Ground-state bootstrap of a double well coupled to a harmonic mode

On the whole of ℝ², with ħ = 1, H = ½(p_x² + p_y²) + V and
  V = 0.25(x² − 1)² + 0.5(y − x)².
Bound the ground energy E₀ on both sides.

Bounds, including derived ones, are rounded outwards (lower ones down, upper ones up). Widths and growth factors come from the printed numbers, and keep two significant digits.

Expanded, V = 0.25x⁴ − xy + 0.5y² + 0.25. The ground state is invariant under (x, y) → (−x, −y). The partial derivatives of V are
  V_x = x³ − y
  V_y = −x + y
Stationarity, ⟨[H, O]⟩ = 0, gives
  O = xp_x: ⟨p_x²⟩ = ⟨x⁴⟩ − ⟨xy⟩
  O = yp_y: ⟨p_y²⟩ = −⟨xy⟩ + ⟨y²⟩
  O = xp_y − yp_x: −⟨x³y⟩ − ⟨x²⟩ + ⟨xy⟩ + ⟨y²⟩ = 0
So E₀ = ⟨ε⟩, with ε = 0.75x⁴ − 2xy + y² + 0.25.

Every state has ⟨O†O⟩ ≥ 0, and the ground state also has ⟨O†[H, O]⟩ ≥ 0, as O cannot lower its energy. For O = ∂_x + W, with a polynomial W, these are ⟨P⟩ ≥ 0 and ⟨N⟩ ≥ 0, where
  P = xV_x + W² − W_x, N = ½V_xx − 2WV_x + 0.5|∇W|², and likewise in the other variables.

From below:
  O = ∂_x + 0.88x − 0.59y: P₁ = x⁴ + 0.7744x² − 2.0384xy + 0.3481y² − 0.88
  O = ∂_y − 0.59x + 0.8y: P₂ = 0.3481x² − 1.944xy + 1.64y² − 0.8
  ε − 0.5P₁ − 0.5P₂ = 0.25x⁴ − 0.56125x² − 0.0088xy + 0.00595y² + 1.09
This equals 0.76 + Σ vᵀGv, where the positive pivots of G's Gaussian elimination show that it is a sum of squares:
  v = (x², 1), G = [0.25, −0.282625; −0.282625, 0.33], pivots ≈ 0.25, 0.010
  v = (y, x), G = [0.00595, −0.0044; −0.0044, 0.004], pivots ≈ 0.0060, 7.5×10⁻⁴
Hence E₀ ≥ 0.76.

Give weight 1 to x and weight 2 to y and each momentum. Both conditions, for all O up to a total weight, and stationarity, for products of two such O, form a semidefinite program in the moments. Its least and greatest ⟨H⟩ bound E₀, and its duals are checked exactly. The width between the bounds is relative to the zero-point energy, E₀ − min V ≈ 1.03.

constraints | free moments | lower | upper | width | seconds
⟨V⟩ with position moments only | 4 | 0 | none | — | 0.01
weight 2, without ⟨O†[H, O]⟩ ≥ 0 | 4 | 0.775 | none | — | 0.01
weight 2 (6 operators) | 4 | 0.775 | 1.176 | 0.39 | 0.02
weight 3 (10 operators) | 8 | 1.0212 | 1.097 | 0.074 | 0.03
weight 4 (20 operators) | 13 | 1.030334 | 1.03094 | 5.9×10⁻⁴ | 0.06
weight 5 (30 operators) | 22 | 1.0304256 | 1.0304324 | 6.6×10⁻⁶ | 0.1
weight 6 (50 operators) | 29 | 1.03042779 | 1.03042781 | 1.9×10⁻⁸ | 0.6

Trial states give E₀ ≤ 1.171 (Hartree product) and E₀ ≤ 1.03042780 (44 oscillator states a variable). The bootstrap's upper bound passes the first at weight 3.

With constraints left out at weight 4, each bound's distance from the opposite end of the best interval, [1.03042779, 1.03042780], grows by the factor in brackets:

restriction | lower | upper
momenta appear in no product | 1.015 (×160) | 1.172 (×280)
⟨O†O⟩ only without momenta | 0.712 (×3400) | 1.089 (×110)
⟨O†O⟩ only to weight 3 | 1.02963 (×8.5) | 1.051 (×40)
no O of weight 4 acts on x | 1.0217 (×93) | 1.084 (×100)
no O of weight 4 acts on y | 1.02946 (×10) | 1.041 (×21)

The same constraints bound other means. The further columns are uncertified.

mean of | certified at weight 4 | a loose optimum at weight 2, without ⟨O†[H, O]⟩ ≥ 0 | Hartree product state
x² | [0.6210, 0.6240] | 1.127 | 0.46
y² | [0.8006, 0.8034] | 1.23 | 0.50
xy | [0.3694, 0.3724] | 0.83 | 0 within 10⁻⁴
x⁴ | [0.9586, 0.9626] | 1.271 | 0.56
p_x² | [0.5891, 0.5904] | 0.44 | 0.56

The loose optimum has ⟨x⁴⟩/⟨x²⟩² = 1.00, as if |x| took a single value, while the true ratio is in [2.461, 2.497]. The variance of y is at least 0.8, so the dipole sum rule makes its polarizability at least 4 × 0.8² ≥ 2.560. The harmonic approximation min V + ½Σω, with min V ≈ 0 and ω ≈ 0.77, 1.85, gives 1.31, which is provably too high.